An atom without the Pauli principle: 9 bosons around a charge 9

In atomic units and in the continuum, nine bosons of unit mass around a fixed charge 9 have H = Σ (pᵢ²/2 − 9/rᵢ) + Σ 1/rᵢⱼ, with 36 pairs. Bound the lowest energy E.

Final and intermediate bounds are rounded outwards (lower ones down, upper ones up). Gaps and percentages come from the printed numbers.

1. No repulsion. All 9 can be in 1s, so E ≥ −9·9²/2 = −364.5.

2. Pair projections. Let Pᵢ project particle i on e^(−9r), outside which its energy is at least −81/8. Two particles in e^(−9r) have ⟨r₁₂⟩ = 35/144, so by Cauchy–Schwarz 1/rᵢⱼ ≥ (144/35)PᵢPⱼ. With n = Σ Pᵢ,
H ≥ −729/8 − 243n/8 + (72/35)n(n − 1).
Raising n lowers this while n < 945/128, so the worst n is 8: E ≥ −729/8 − 243 + 115.2 ≥ −219.0.

3. Hulthén screening. With v = δ/(e^(δr) − 1), 9 bosons in the potential −9v have at least S = −(9/2)(9 − δ/2)² = −729/2 + 81δ/2 − 9δ²/8. A cloud with potential Q(1/r − v) turns p²/2 − 9/r into Q/9 of the screened operator plus 1 − Q/9 of the bare one, and each is filled separately. The kernel w = 1/r − v has a positive Fourier transform (Mathieu's inequality), and w(0) = δ/2. So the w-energy of 9 unit charges and a central −Q, self-energies included, isn't negative: Σ 1/rᵢⱼ ≥ QΣ w(rᵢ) − (9 + Q²)δ/4. The rows show the best Q from a scan of integers, and a few others.
Q = 4: E ≥ (4/9)S − (5/9)·364.5 − (9/4 + 16/4)δ ≥ −364.5 + 11.75δ − 0.5δ², at least −295.5 for δ = 12.
Q = 7: E ≥ (7/9)S − (2/9)·364.5 − (9/4 + 49/4)δ ≥ −364.5 + 17δ − 0.875δ², at least −282.0 for δ = 9.7.
Q = 9: E ≥ S − (9/4 + 81/4)δ ≥ −364.5 + 18δ − 1.125δ², at least −292.5 for δ = 8.

4. Onsager's inequality with a fitted potential. The kernel (1 − e^(−μr))/r < 1/r is positive definite, and completing its square about a potential u(r)/r with u(0) = 0 gives Σ 1/rᵢⱼ ≥ Σ u(rᵢ)/rᵢ − ½∫(u′² + u″²/μ²)dr − 9μ/2. Choose a positive orbital φ with the cusp 9, and read off the Φ = u/r that makes it the ground state of p²/2 − 9/r + Φ. The rows are at and near φ's optimized power.
For φ = y·e^(−5.8r) with y = 1/(1 + 3.2r), the level is −16.82 and Φ = 28.8y + 10.24y². Then u′ = 18.56y² + 20.48y³, u″ = −3.2(37.12y³ + 61.44y⁴) and dr = −dy/(3.2y²), so
∫u′² = (18.56²/3 + 18.56·10.24 + 0.8·10.24²)/3.2 ≤ 121.5, ∫u″² = 3.2·(0.8·18.56² + 4·18.56·10.24 + 36·10.24²/7) ≤ 5041,
and μ = 10 gives E ≥ −9·16.82 − 121.5/2 − 5041/(2·10²) − 45 ≥ −282.4.
For φ = y²·e^(−4.6r) with y = 1/(1 + 2.2r), the level is −10.58 and Φ = 29.92y + 14.52y². Then u′ = 15.4y² + 29.04y³, u″ = −2.2(30.8y³ + 87.12y⁴) and dr = −dy/(2.2y²), so
∫u′² = (15.4²/3 + 15.4·14.52 + 0.8·14.52²)/2.2 ≤ 214.3, ∫u″² = 2.2·(0.8·15.4² + 4·15.4·14.52 + 36·14.52²/7) ≤ 4771,
and μ = 10 gives E ≥ −9·10.58 − 214.3/2 − 4771/(2·10²) − 45 ≥ −271.3.

5. A trial state. All 9 in e^(−ζr), where ⟨1/r₁₂⟩ = 5ζ/8, have ⟨H⟩ = 9ζ²/2 − 81ζ + 45ζ/2. At ζ = 13/2, E ≤ −9·(13/2)²/2 = −1521/8 ≤ −190.1.

Result: −219.0 ≤ E ≤ −190.1. Relative to the trial energy's rise above step 1, 174.4, the gaps are 16.6% (pair projections), 52.7% (Onsager, Hulthén cloud) and 46.6% (Onsager, fitted orbital). The best product state has −194.4 (uncertified), 24.6 above the lower bound and 4.3 below the upper. For the power 2, the terms in μ come to about 68.9, or 84.9% of that bound's gap of 81.2.

Second case. Nine bosons of unit mass around a fixed charge 11 have H = Σ (pᵢ²/2 − 11/rᵢ) + Σ 1/rᵢⱼ, with 36 pairs.

1. No repulsion. All 9 can be in 1s, so E ≥ −9·11²/2 = −544.5.

2. Pair projections. Let Pᵢ project particle i on e^(−11r), outside which its energy is at least −121/8. Two particles in e^(−11r) have ⟨r₁₂⟩ = 35/176, so by Cauchy–Schwarz 1/rᵢⱼ ≥ (176/35)PᵢPⱼ. With n = Σ Pᵢ,
H ≥ −1089/8 − 363n/8 + (88/35)n(n − 1).
Raising n lowers this while n < 1155/128, so the worst n is 9: E ≥ −1089/8 − 3267/8 + 6336/35 = −25443/70 ≥ −363.5.

3. Onsager's inequality with a fitted potential. The kernel (1 − e^(−μr))/r < 1/r is positive definite, and completing its square about a potential u(r)/r with u(0) = 0 gives Σ 1/rᵢⱼ ≥ Σ u(rᵢ)/rᵢ − ½∫(u′² + u″²/μ²)dr − 9μ/2.
For φ = y^0.8·e^(−7.8r) with y = 1/(1 + 4r), the level is −30.42 and Φ = 37.76y + 11.52y². Then u′ = 26.24y² + 23.04y³, u″ = −4(52.48y³ + 69.12y⁴) and dr = −dy/(4y²), so
∫u′² = (26.24²/3 + 26.24·11.52 + 0.8·11.52²)/4 ≤ 159.5, ∫u″² = 4·(0.8·26.24² + 4·26.24·11.52 + 36·11.52²/7) ≤ 9770,
and μ = 13 gives E ≥ −9·30.42 − 159.5/2 − 9770/(2·13²) − 58.5 ≥ −441.0.
For φ = y^1.5·e^(−6.5r) with y = 1/(1 + 3r), the level is −21.125 and Φ = 42.75y + 16.875y². Then u′ = 25.875y² + 33.75y³, u″ = −3(51.75y³ + 101.25y⁴) and dr = −dy/(3y²), so
∫u′² = (25.875²/3 + 25.875·16.875 + 0.8·16.875²)/3 ≤ 295.9, ∫u″² = 3·(0.8·25.875² + 4·25.875·16.875 + 36·16.875²/7) ≤ 11250,
and μ = 14 gives E ≥ −9·21.125 − 295.9/2 − 11250/(2·14²) − 63 ≥ −429.8.
For φ = y³·e^(−4.4r) with y = 1/(1 + 2.2r), the level is −9.68 and Φ = 43.56y + 29.04y². Then u′ = 14.52y² + 58.08y³, u″ = −2.2(29.04y³ + 174.24y⁴) and dr = −dy/(2.2y²), so
∫u′² = (14.52²/3 + 14.52·29.04 + 0.8·29.04²)/2.2 ≤ 530.3, ∫u″² = 2.2·(0.8·14.52² + 4·14.52·29.04 + 36·29.04²/7) ≤ 13630,
and μ = 14 gives E ≥ −9·9.68 − 530.3/2 − 13630/(2·14²) − 63 ≥ −450.1.

4. A trial state. All 9 in e^(−ζr), where ⟨1/r₁₂⟩ = 5ζ/8, have ⟨H⟩ = 9ζ²/2 − 99ζ + 45ζ/2. At ζ = 17/2, E ≤ −9·(17/2)²/2 = −2601/8 ≤ −325.1.

Result: −363.5 ≤ E ≤ −325.1. Relative to the trial energy's rise above step 1, 219.4, the gaps are 17.5% (pair projections) and 47.7% (Onsager, fitted orbital). The best product state has −329.3 (uncertified). For the power 1.5, the terms in μ come to about 91.7, or 87.6% of that bound's gap of 104.7.

Third case. Nine bosons of unit mass around a fixed charge 14 have H = Σ (pᵢ²/2 − 14/rᵢ) + Σ 1/rᵢⱼ, with 36 pairs.

1. No repulsion. All 9 can be in 1s, so E ≥ −9·14²/2 = −882.

2. Pair projections. Let Pᵢ project particle i on e^(−14r), outside which its energy is at least −49/2. Two particles in e^(−14r) have ⟨r₁₂⟩ = 5/32, so by Cauchy–Schwarz 1/rᵢⱼ ≥ 6.4PᵢPⱼ. With n = Σ Pᵢ,
H ≥ −441/2 − 147n/2 + 3.2n(n − 1).
Raising n lowers this while n < 735/64, so the worst n is 9: E ≥ −441/2 − 1323/2 + 230.4 = −651.6.

3. Onsager's inequality with a fitted potential. The kernel (1 − e^(−μr))/r < 1/r is positive definite, and completing its square about a potential u(r)/r with u(0) = 0 gives Σ 1/rᵢⱼ ≥ Σ u(rᵢ)/rᵢ − ½∫(u′² + u″²/μ²)dr − 9μ/2.
For φ = y^0.5·e^(−11r) with y = 1/(1 + 6r), the level is −60.5 and Φ = 51y + 13.5y². Then u′ = 37.5y² + 27y³, u″ = −6(75y³ + 81y⁴) and dr = −dy/(6y²), so
∫u′² = (37.5²/3 + 37.5·13.5 + 0.8·13.5²)/6 = 186.8, ∫u″² = 6·(0.8·37.5² + 4·37.5·13.5 + 36·13.5²/7) ≤ 24530,
and μ = 18 gives E ≥ −9·60.5 − 186.8/2 − 24530/(2·18²) − 81 ≥ −756.8.
For φ = y·e^(−10r) with y = 1/(1 + 4r), the level is −50 and Φ = 56y + 16y². Then u′ = 40y² + 32y³, u″ = −4(80y³ + 96y⁴) and dr = −dy/(4y²), so
∫u′² = (40²/3 + 40·16 + 0.8·16²)/4 ≤ 344.6, ∫u″² = 4·(0.8·40² + 4·40·16 + 36·16²/7) ≤ 20630,
and μ = 17 gives E ≥ −9·50 − 344.6/2 − 20630/(2·17²) − 76.5 ≥ −734.5.
For φ = y²·e^(−8.8r) with y = 1/(1 + 2.6r), the level is −38.72 and Φ = 59.28y + 20.28y². Then u′ = 39y² + 40.56y³, u″ = −2.6(78y³ + 121.68y⁴) and dr = −dy/(2.6y²), so
∫u′² = (39²/3 + 39·20.28 + 0.8·20.28²)/2.6 ≤ 625.8, ∫u″² = 2.6·(0.8·39² + 4·39·20.28 + 36·20.28²/7) ≤ 16890,
and μ = 16 gives E ≥ −9·38.72 − 625.8/2 − 16890/(2·16²) − 72 ≥ −766.4.

4. A trial state. All 9 in e^(−ζr), where ⟨1/r₁₂⟩ = 5ζ/8, have ⟨H⟩ = 9ζ²/2 − 126ζ + 45ζ/2. At ζ = 23/2, E ≤ −9·(23/2)²/2 = −4761/8 ≤ −595.1.

Result: −651.6 ≤ E ≤ −595.1. Relative to the trial energy's rise above step 1, 286.9, the gaps are 19.7% (pair projections) and 48.6% (Onsager, fitted orbital). The best product state has −599.2 (uncertified). For the power 1, the terms in μ come to about 112.2, or 80.5% of that bound's gap of 139.4.